Stability against breakup of charges (+2, −1, −2, +2) of masses (∞, 10, 5, 1) in a plane

Four point charges move in a continuous plane, with H = Σ pᵢ²/2mᵢ + Σᵢ<ⱼ qᵢqⱼ/rᵢⱼ and ħ = 1. Particles 1 to 4 have charges +2, −1, −2, +2 and masses ∞, 10, 5, 1. E is the bottom of the spectrum. Labels such as 12 name groups of particles. Is there a bound state, and by how much?

All bounds are rounded outwards (lower ones down, upper ones up), with T and the required −V rounded up. Percentages come from the printed numbers and, except the first trial function's, are rounded down.

By the HVZ theorem the continuum starts at the lowest breakup into two fragments. A trial energy proves binding only against lower bounds on those. A fragment with no attraction counts as 0, and a pair with attraction −g/r and ν = 1/mᵢ + 1/mⱼ has −2g²/ν. Triples are bounded below by a verified local energy (Barta) or by their pairs. Upper bounds come from Gaussians or from their own breakups. Rounded outwards:
12: g = 2, ν = 0.1, energy −80
13: g = 4, ν = 0.2, energy −160
24: g = 2, ν = 1.1, energy [−7.273, −7.272]
34: g = 4, ν = 1.2, energy [−26.667, −26.666]
123: [−166.142, −165.100], at least 3.1% below its pair 13
124: [−80.118, −80.000], not shown to be below its pair 12
134: [−160.317, −160.000], not shown to be below its pair 13
234: [−27.221, −26.858], at least 0.71% below its pair 34

The breakups are:
fragments | their charges | energy
13 + 24 | 0, +1 | [−167.273, −167.272]
123 + 4 | −1, +2 | [−166.142, −165.100]
134 + 2 | +2, −1 | [−160.317, −160.000]
12 + 34 | +1, 0 | [−106.667, −106.666]
124 + 3 | +3, −2 | [−80.118, −80.000]
234 + 1 | −1, +2 | [−27.221, −26.858]
14 + 23 | +4, −3 | 0
The lowest is 13 + 24.

A first trial function is exp(−Σ aᵢⱼrᵢⱼ²), with a₁₂ = 4.2, a₁₃ = 630, a₂₄ = 5.0, a₃₄ = 0.16 and the rest zero. Its kinetic energy is Σaν ≈ (4.2 × 0.1 + 630 × 0.2 + 5.0 × 1.1 + 0.16 × 1.2) ≈ 132.1. Each ⟨1/r⟩ is √(2π/Ω), where Ω is the pair's resistance in a network of conductances aᵢⱼ: Ω₁₂ = 0.2296, Ω₁₃ = 0.001587, Ω₁₄ = 0.4094, Ω₂₃ = 0.2311, Ω₂₄ = 0.1940, Ω₃₄ = 0.4108. The potential energy is −2 × 5.231 − 4 × 62.92 + 4 × 3.918 + 2 × 5.214 − 2 × 5.691 − 4 × 3.911 ≈ −263.1. The total, about −131.0, is 22% short of −167.273.

Sums of such Gaussians, with every aᵢⱼ locally optimized as a random search adds terms, under a growing cap on their widths, give in ball arithmetic the upper bounds U. Margins are relative, and rounded down.
Gaussians | U | margin below −167.273 | seconds
1 | −131.3 | −21.6% | 0.08
3 | −163.5 | −2.26% | 0.3
8 | −166.7 | −0.343% | 0.7
20 | −170.217 | 1.75% | 1.5
60 | −172.887 | 3.35% | 3.0
200 | −173.010 | 3.42% | 10

U first passes −167.273 with 20 Gaussians. The system is bound, by at least 5.73. A separate splitting of H into triples gives E ≥ −179.00, so the binding energy is at most 11.8.

In the last trial state (⟨1/r⟩ is rounded so as to raise the energy, and ⟨r⟩ is uncertified):
pairs | qᵢqⱼ | ⟨1/r⟩ | ⟨r⟩ | ⟨r⟩ of the pair alone
12 | −2 | 44.537 | 0.0574 | 0.0250
13 | −4 | 73.071 | 0.0286 | 0.0250
14 | +4 | 7.0367 | 0.261 | –
23 | +2 | 25.767 | 0.0695 | –
24 | −2 | 7.4510 | 0.260 | 0.275
34 | −4 | 7.3595 | 0.262 | 0.150
Its potential energy is thus V ≤ −346.01, and its kinetic energy is found to be T ≤ 286.00/m₂ + 683.16/m₃ + 7.7787/m₄. For other masses the same state, best dilated, gives E ≤ −V²/(4T). That proves binding if it's below each breakup whose fragments don't have opposite charges, since a 1/r tail binds any that do. For example:
change | T | E ≤ | those breakups ≥ | verdict
m₂ × 0.5 | 201.62 | −148.45 | −166.67 (13 + 24) | undecided
m₂ × 0.9 | 176.19 | −169.87 | −167.20 (13 + 24) | bound
m₂ × 1.1 | 170.42 | −175.62 | −167.34 (13 + 24) | bound
m₂ × 2 | 158.72 | −188.57 | −186.67 (12 + 34) | bound
m₃ × 0.5 | 309.65 | −96.65 | −102.86 (12 + 34) | undecided
m₃ × 0.9 | 188.20 | −159.03 | −151.28 (13 + 24) | bound
m₃ × 1.1 | 160.59 | −186.37 | −183.28 (13 + 24) | bound
m₃ × 2 | 104.70 | −285.87 | −327.28 (13 + 24) | undecided
m₄ × 0.5 | 180.79 | −165.55 | −163.81 (13 + 24) | bound
m₄ × 0.9 | 173.88 | −172.13 | −166.61 (13 + 24) | bound
m₄ × 1.1 | 172.31 | −173.70 | −167.93 (13 + 24) | bound
m₄ × 2 | 169.13 | −176.96 | −173.34 (13 + 24) | bound
At the original masses it's enough that −V ≥ 340.25 > √(4 × 173.02 × 167.273). The repulsions add up to at most 79.69 and can only raise thresholds, so they could all be 7.2% stronger.